The quantum defect of the 1s nf series around a charge 6 with an inner particle of mass 3 and charge −1

In atomic units and in the continuum, with a fixed centre, H = p₁²/6 + p₂²/2 − 6/r₁ − 6/r₂ + 1/r₁₂. Write its levels with L = 3 and odd parity as −54 + εₙ, for n = 4, 5, …, and bound εₙ.

Final and intermediate bounds are rounded outwards (lower ones down, upper ones up), with their coefficients rounded in the safe direction. Gaps come from the printed bounds.

1. Projection. Let P put particle 1 in e^(−18r), at −54. States orthogonal to P lie above −27/2 − 18 = −63/2 even without repulsion. As ⟨r₁²⟩ = 1/108 ≤ 0.0963², Pr₁₂P ≤ √(r² + 0.0963²)P, with r = r₂. By Cauchy–Schwarz 1/r₁₂ ≥ P(Pr₁₂P)⁻¹P, so the εₙ lie above the f levels of V = −6/r + 1/√(r² + 0.0963²).

2. Tangents. With y = r/0.0963, the repulsion is 0.0963f(y)/r², where f = y²/√(1 + y²). Its slope y(y² + 2)/(1 + y²)^(3/2) rises until y = √2 and then stays above 1, so f lies above its tangents of slope at most 1, whose coefficients are rounded down here. Each gives a Coulomb potential with a 1/r² term, which is solved by lowering ℓ and n by some δ. The rows include the best of six tangents tried.
At y = 8/15, the line 0.836y − 0.196 gives V ≥ −5.164/r − 0.0189/r², δ = 3.5 − √(3.5² − 0.0378) ≤ 0.00541 and ε₄ ≥ −5.164²/(2·3.99459²) ≥ −0.83560.
At y = 3/4, the line 0.984y − 0.288 gives V ≥ −5.016/r − 0.0278/r², δ = 3.5 − √(3.5² − 0.0556) ≤ 0.00796 and ε₄ ≥ −5.016²/(2·3.99204²) ≥ −0.78940.
At y² = (√5 − 1)/2, the line y − 0.301 gives V ≥ −5/r − 0.0290/r², δ = 3.5 − √(3.5² − 0.058) ≤ 0.00830 and ε₄ ≥ −5²/(2·3.9917²) ≥ −0.78451.

3. Trial states. The cloud of e^(−18r) has the potential 1/r − (18 + 1/r)e^(−36r) < 1/r. So outer orbitals of charge 5 give εₙ ≤ −25/(2n²), by min–max. In particular ε₄ ≤ −25/32 = −0.78125.

Result: −0.78451 ≤ ε₄ ≤ −0.78125. Relative to the fully screened binding energy, 25/32, the gaps are 7.0% (slope 0.836), 1.0% (slope 0.984) and 0.42% (slope 1). Higher up, with the best of these lines each time:
−0.5017 ≤ −5²/(2·4.9917²) ≤ ε₅ ≤ −1/2 = −0.5
−0.34819 ≤ −5²/(2·5.9917²) ≤ ε₆ ≤ −25/72 ≤ −0.34722
−0.19572 ≤ −5²/(2·7.9917²) ≤ ε₈ ≤ −25/128 ≤ −0.19531
−0.031276 ≤ −5²/(2·19.9917²) ≤ ε₂₀ ≤ −1/32 = −0.03125
Every member's quantum defect lies between 0 and 0.00830.

Second case. With a fixed centre, H = p₁²/6 + p₂²/2 − 8/r₁ − 8/r₂ + 1/r₁₂. Write its levels with L = 3 and odd parity as −96 + εₙ, for n = 4, 5, …, and bound εₙ.

1. Projection. Let P put particle 1 in e^(−24r), at −96. States orthogonal to P lie above −24 − 32 = −56 even without repulsion. As ⟨r₁²⟩ = 1/192 ≤ 0.0722², Pr₁₂P ≤ √(r² + 0.0722²)P, with r = r₂. By Cauchy–Schwarz 1/r₁₂ ≥ P(Pr₁₂P)⁻¹P, so the εₙ lie above the f levels of V = −8/r + 1/√(r² + 0.0722²).

2. Tangents. With y = r/0.0722, the repulsion is 0.0722f(y)/r², where f = y²/√(1 + y²).
At y = 8/15, the line 0.836y − 0.196 gives V ≥ −7.164/r − 0.0142/r², δ = 3.5 − √(3.5² − 0.0284) ≤ 0.00406 and ε₄ ≥ −7.164²/(2·3.99594²) ≥ −1.60711.
At y = 3/4, the line 0.984y − 0.288 gives V ≥ −7.016/r − 0.0208/r², δ = 3.5 − √(3.5² − 0.0416) ≤ 0.00595 and ε₄ ≥ −7.016²/(2·3.99405²) ≥ −1.54285.
At y² = (√5 − 1)/2, the line y − 0.301 gives V ≥ −7/r − 0.0218/r², δ = 3.5 − √(3.5² − 0.0436) ≤ 0.00624 and ε₄ ≥ −7²/(2·3.99376²) ≥ −1.53604.

3. Trial states. The cloud of e^(−24r) has the potential 1/r − (24 + 1/r)e^(−48r) < 1/r. So outer orbitals of charge 7 give εₙ ≤ −49/(2n²), by min–max. In particular ε₄ ≤ −49/32 = −1.53125.

Result: −1.53604 ≤ ε₄ ≤ −1.53125. Relative to the fully screened binding energy, 49/32, the gaps are 5.0% (slope 0.836), 0.76% (slope 0.984) and 0.31% (slope 1). Higher up, with the best of these lines each time:
−0.9825 ≤ −7²/(2·4.99376²) ≤ ε₅ ≤ −49/50 = −0.98
−0.6820 ≤ −7²/(2·5.99376²) ≤ ε₆ ≤ −49/72 ≤ −0.6805
−0.38342 ≤ −7²/(2·7.99376²) ≤ ε₈ ≤ −49/128 ≤ −0.38281
−0.061289 ≤ −7²/(2·19.99376²) ≤ ε₂₀ ≤ −49/800 = −0.06125
Every member's quantum defect lies between 0 and 0.00624.

Third case. With a fixed centre, H = p₁²/6 + p₂²/2 − 12/r₁ − 12/r₂ + 1/r₁₂. Write its levels with L = 3 and odd parity as −216 + εₙ, for n = 4, 5, …, and bound εₙ.

1. Projection. Let P put particle 1 in e^(−36r), at −216. States orthogonal to P lie above −54 − 72 = −126 even without repulsion. As ⟨r₁²⟩ = 1/432 ≤ 0.0482², Pr₁₂P ≤ √(r² + 0.0482²)P, with r = r₂. By Cauchy–Schwarz 1/r₁₂ ≥ P(Pr₁₂P)⁻¹P, so the εₙ lie above the f levels of V = −12/r + 1/√(r² + 0.0482²).

2. Tangents. With y = r/0.0482, the repulsion is 0.0482f(y)/r², where f = y²/√(1 + y²).
At y = 8/15, the line 0.836y − 0.196 gives V ≥ −11.164/r − 0.00945/r², δ = 3.5 − √(3.5² − 0.0189) ≤ 0.00271 and ε₄ ≥ −11.164²/(2·3.99729²) ≥ −3.90013.
At y = 3/4, the line 0.984y − 0.288 gives V ≥ −11.016/r − 0.0139/r², δ = 3.5 − √(3.5² − 0.0278) ≤ 0.00398 and ε₄ ≥ −11.016²/(2·3.99602²) ≥ −3.79982.
At y² = (√5 − 1)/2, the line y − 0.301 gives V ≥ −11/r − 0.0146/r², δ = 3.5 − √(3.5² − 0.0292) ≤ 0.00418 and ε₄ ≥ −11²/(2·3.99582²) ≥ −3.78917.

3. Trial states. The cloud of e^(−36r) has the potential 1/r − (36 + 1/r)e^(−72r) < 1/r. So outer orbitals of charge 11 give εₙ ≤ −121/(2n²), by min–max. In particular ε₄ ≤ −121/32 = −3.78125.

Result: −3.78917 ≤ ε₄ ≤ −3.78125. Relative to the fully screened binding energy, 121/32, the gaps are 3.1% (slope 0.836), 0.49% (slope 0.984) and 0.21% (slope 1). Higher up, with the best of these lines each time:
−2.4241 ≤ −11²/(2·4.99582²) ≤ ε₅ ≤ −121/50 = −2.42
−1.6829 ≤ −11²/(2·5.99582²) ≤ ε₆ ≤ −121/72 ≤ −1.6805
−0.94631 ≤ −11²/(2·7.99582²) ≤ ε₈ ≤ −121/128 ≤ −0.94531
−0.151314 ≤ −11²/(2·19.99582²) ≤ ε₂₀ ≤ −121/800 = −0.15125
Every member's quantum defect lies between 0 and 0.00418.